Free energy of the spin-½ transverse-field Ising ferromagnet on the kagome lattice at T = 3

The infinite kagome lattice has sites A, B and C in each cell (x,y). The bonds are A–B, A–B(−1,0), A–C, A–C(0,−1), B–C, B–C(1,−1) and their translates, where a bare letter means cell 0. Each site has Pauli matrices X, Y, Z, and H is the sum of −XᵢXⱼ over bonds and −2 Zᵢ over sites. Bound f = −T ln tr e^(−H/T) per site.

Bounds are rounded outwards (lower ones down, upper ones up). Gaps and their scale Δ come from the printed numbers, and Δ is rounded up.

Cover the lattice with copies of a tile of N sites. The product of their Gibbs states gives Nf ≤ −T ln tr e^(−H_tile/T) + ⟨cut bonds⟩ (Gibbs–Bogoliubov). For a lower bound, put bonds related by H's symmetries in one class, and divide each coupling in the tile by the share of its class that the tiles keep. H is then the mean of that tiling's symmetric images, and as f is concave in H, Nf is at least the scaled tile's free energy.

The tile 1 = A, 2 = B, 3 = C has these levels.
even number of ↓: on ↑↑↑, ↑↓↓, ↓↑↓, ↓↓↑, [−6, −1, −1, −1; −1, 2, −1, −1; −1, −1, 2, −1; −1, −1, −1, 2] gives −3 − 2√3, −3 + 2√3, 3 (×2)
odd number of ↓: on ↑↑↓, ↑↓↑, ↓↑↑, ↓↓↓, [−2, −1, −1, −1; −1, −2, −1, −1; −1, −1, −2, −1; −1, −1, −1, 6] gives 1 − 2√7, −1 (×2), 1 + 2√7
The trace is e^(2.15470) + e^(1.4305) + 2e^(1/3) + e^(−0.1547) + 2e^(−1) + e^(−2.097) ≈ 17.313, and the cut bonds average zero, so f ≤ −2.8514. Scaling 1–2, 1–3, 2–3 by 2 makes the trace e^(8/3) + e^(2.3094) + 3 + 2e^(−4/3) + e^(−2.31) ≈ 28.087, so f ≥ −3.3354.

These are the bounds from the most compact tiles found, with times that leave out that search.
N | bonds kept | f ≥ | f ≤ | time
3 | 3 of 6 | −3.3354 | −2.8514 | 0.01 s
6 | 7 of 12 | −3.2287 | −2.8729 | 0.01 s
9 | 12 of 18 | −3.1755 | −2.9023 | 0.1 s

Now order the sites by y, then x, then letter. Give each a shield, a few earlier sites, and let h be its bonds to earlier sites plus its field. By strong subadditivity, f is at least the mean over sites of ⟨h⟩ − T[S(site and shield) − S(shield)]. Each term alone is at least −T ln λmax(R), where R is e^(−h/T) traced over the site.
A has the earlier neighbours B(−1,0), C(0,−1), and R has eigenvalues 2.461 (×2), 2.957 (×2). Its shield then grows by C(1,−1), C(−1,0).
B has the earlier neighbours A, C(1,−1), and R has eigenvalues 2.461 (×2), 2.957 (×2). Its shield then grows by C(2,−1), C(−1,0).
C has the earlier neighbours B, A, and R has eigenvalues 2.461 (×2), 2.957 (×2). Its shield then grows by C(−1,0), C(2,−1).
So −ln(2.957 × 2.957 × 2.957) gives f ≥ −3.26. The Markov entropy decomposition instead minimizes that mean over density matrices that agree wherever their images under H's symmetries overlap, with shields grown to k sites. Its gap to the best tiling's f ≤ −2.9023 is given relative to Δ = 0.933, the most that the best lower bound lets f lie below −T ln 2.
k | unknown averages | f ≥ | gap/Δ | time
2 | 15 | −3.0823 | 19% | 0.2 s
3 | 101 | −3.0190 | 13% | 0.3 s
4 | 539 | −3.0116 | 12% | 2 s

These are some uncertified averages in the density matrices that attain those bounds, with a dash where none of them holds the sites.
average | k = 2 | k = 3 | k = 4
⟨XX⟩ on A, B | 0.418 | 0.360 | 0.345
⟨Z⟩ on A | 0.483 | 0.502 | 0.507
⟨XX⟩ on A, C(1,−1) | 0.788 | 0.227 | 0.182
⟨XX⟩ on B(−1,0), C(1,−1) | – | 0.310 | 0.146
⟨XX⟩ on C(0,−1), C(1,−1) | – | 0.188 | 0.123
⟨XX⟩ on A, C(2,−1) | – | 0.726 | 0.291

With translations as the only lattice symmetry, k = 3 gives −3.0272. For comparison, the high-temperature series −T ln 2 − 3T⁻¹ − (2/3)T⁻² + (25/6)T⁻³ is no bound. It is set beside the bounds on f here.
T | k = 3 ≥ | tiles ≤ | series
12 | −8.571 | −8.541 | −8.570
6 | −4.659 | −4.600 | −4.658
3 | −3.019 | −2.902 | −2.999
3/2 | −2.574 | −2.357 | −2.101
3/4 | −2.532 | −2.243 | 4.171